Two-mode Dicke model of 5 + 1 qubits

Qubits with Pauli matrices X, Y, Z form groups of N = 5 and 1, and Σₛ sums over group s. They couple to two untruncated modes through q = a + a†, q′ = b + b† and yₛ = ΣₛXᵢ/√Nₛ. In units of a's quantum,
H = a†a + 4b†b + 0.125Σ₁Zᵢ + 0.25Σ₂Zᵢ + 0.6qy₁ + 0.2qy₂ − 0.3q′y₁ + 0.2q′y₂.
Enclose the ground energy E over all spin sectors, and ⟨q²⟩.

Bounds are rounded outwards (lower ones down, upper ones up), and product states' energies are rounded up. Gaps come from the printed numbers.

With |A|² = A†A, a†a = |a − a†|²/4 + q²/4 − 1/2, so the commuting coordinates x = (q, q′, y₁, y₂) have the potential xᵀKx/4, with K = [1, 0, 1.2, 0.4; 0, 4, −0.6, 0.4; 1.2, −0.6, 0, 0; 0.4, 0.4, 0, 0]. The qubits' splittings are Δ = 0.25, 0.5. If each group were an oscillator (Holstein–Primakoff), the squared frequencies would be the eigenvalues of diag(1, 4, 0.25, 0.5)(K + diag(0, 0, 0.25, 0.5)), so z⁴ − 17.3125z³ + 20.208125z² + 2.659375z − 1.1208 = 0 and z ≈ −0.272, 0.190, 1.35, 16.0. A negative root means that ⟨X⟩ = 0 is unstable at large N, so there is no estimate. A product state with ⟨X⟩ = 0.989, 0.912, and each mode in its best Gaussian state, gives E ≤ −2.53077. Ritz's method on 5952 permutation-symmetric states about ⟨X⟩ = 0 gives E ≤ −2.53951, a gain of C ≈ 0.00874.

From below, subtract |A|²/4 for one operator A on each mode and each qubit, as if the ground state were a Gaussian in x.
For a: A = (a − a†) + 0.994q + 1.221y₁ + 0.33y₂. Its commutator leaves (0.994 − 1)/2 = −0.003.
For b: A = 2(b − b†) + 1.999q′ − 0.296y₁ + 0.188y₂. Its commutator leaves (3.998 − 4)/2 = −0.001.
For a qubit of group 1: A = −icY + 1.306(X − y₁/√5) + (0.062q − 0.007q′ + 0.126y₁ − 0.075y₂)/√5. Its own X has the weight 1.306 + (0.126 − 1.306)/5 = 1.07, so c = 0.25/1.07 ≈ 0.233645 makes the commutator supply 0.125Z. In the sum over the group, Σ(X − y/√N)² = N − y² and its cross terms cancel, so the group costs 5(c² + 1.306²)/4 ≤ 2.20029.
For the single qubit: A = −icY + 0.072q + 0.02q′ − 0.324y₁ + 1.044y₂, with c = 0.5/1.044. Adding 1.116²(y₂² − 1)/4 = 0 makes its cost (c² + 1.116²)/4 ≤ 0.36871.
Let W's rows be the linear forms in x that end each A. What is left of K is
K + diag(0, 0, 1.306², 1.116²) − WᵀW = [0.002936, −0.001006, 0.001842, 0.001462; −0.001006, 0.00355, −0.000934, 0.002783; 0.001842, −0.000934, 0.006327, 0.000424; 0.001462, 0.002783, 0.000424, 0.005651].
That is positive semidefinite, with the nonzero pivots 0.0029, 0.0032, 0.0051, 0.0016, so E ≥ −0.003 − 0.001 − 2.20029 − 0.36871 = −2.573.

With more digits, and with parts of W left out:
restriction | lower bound | gap/C | time
no x in the modes' A (adiabatic) | −5.031 | 285 | 20 ms
W diagonal | −3.649 | 127 | 20 ms
no q or q′ in the qubits' A | −2.566 | 3.0 | 20 ms
no y in the modes' A | −3.089 | 63 | 20 ms
no restriction | −2.56291 | 2.7 | 10 ms

Re-optimized squares give H + 0.05q² ≥ −2.14473 and H − 0.01q² ≥ −2.66686. Subtracting E ≤ −2.53951 and dividing shows 7.8956 ≤ ⟨q²⟩ ≤ 12.735 in the ground state, where a's vacuum has 1.

With one thing changed, and C taken afresh in each row:
change | product state's ⟨X⟩ | its energy | oscillator estimate | E | gap/C
mode–qubit couplings × 0.25 | 0, 0 | −0.875000 | −0.899532 | [−0.898829, −0.898765] | 0.0027
× 0.5 | 0.787, 0.377 | −0.949 | unstable | [−1.036, −1.023] | 0.18
× 0.75 | 0.964, 0.766 | −1.538 | unstable | [−1.590, −1.557] | 1.7
× 1.5 | 0.998, 0.981 | −5.5166 | unstable | [−5.5321, −5.5191] | 5.2
× 2 | 0.999, 0.994 | −9.7527 | unstable | [−9.7623, −9.7542] | 5.4
each N × 4 | 0.989, 0.912 | −10.1231 | unstable | [−10.1500, −10.1309] | 2.4
each N × 20 | 0.989, 0.912 | −50.6155 | unstable | [−50.6414, −50.6233] | 2.3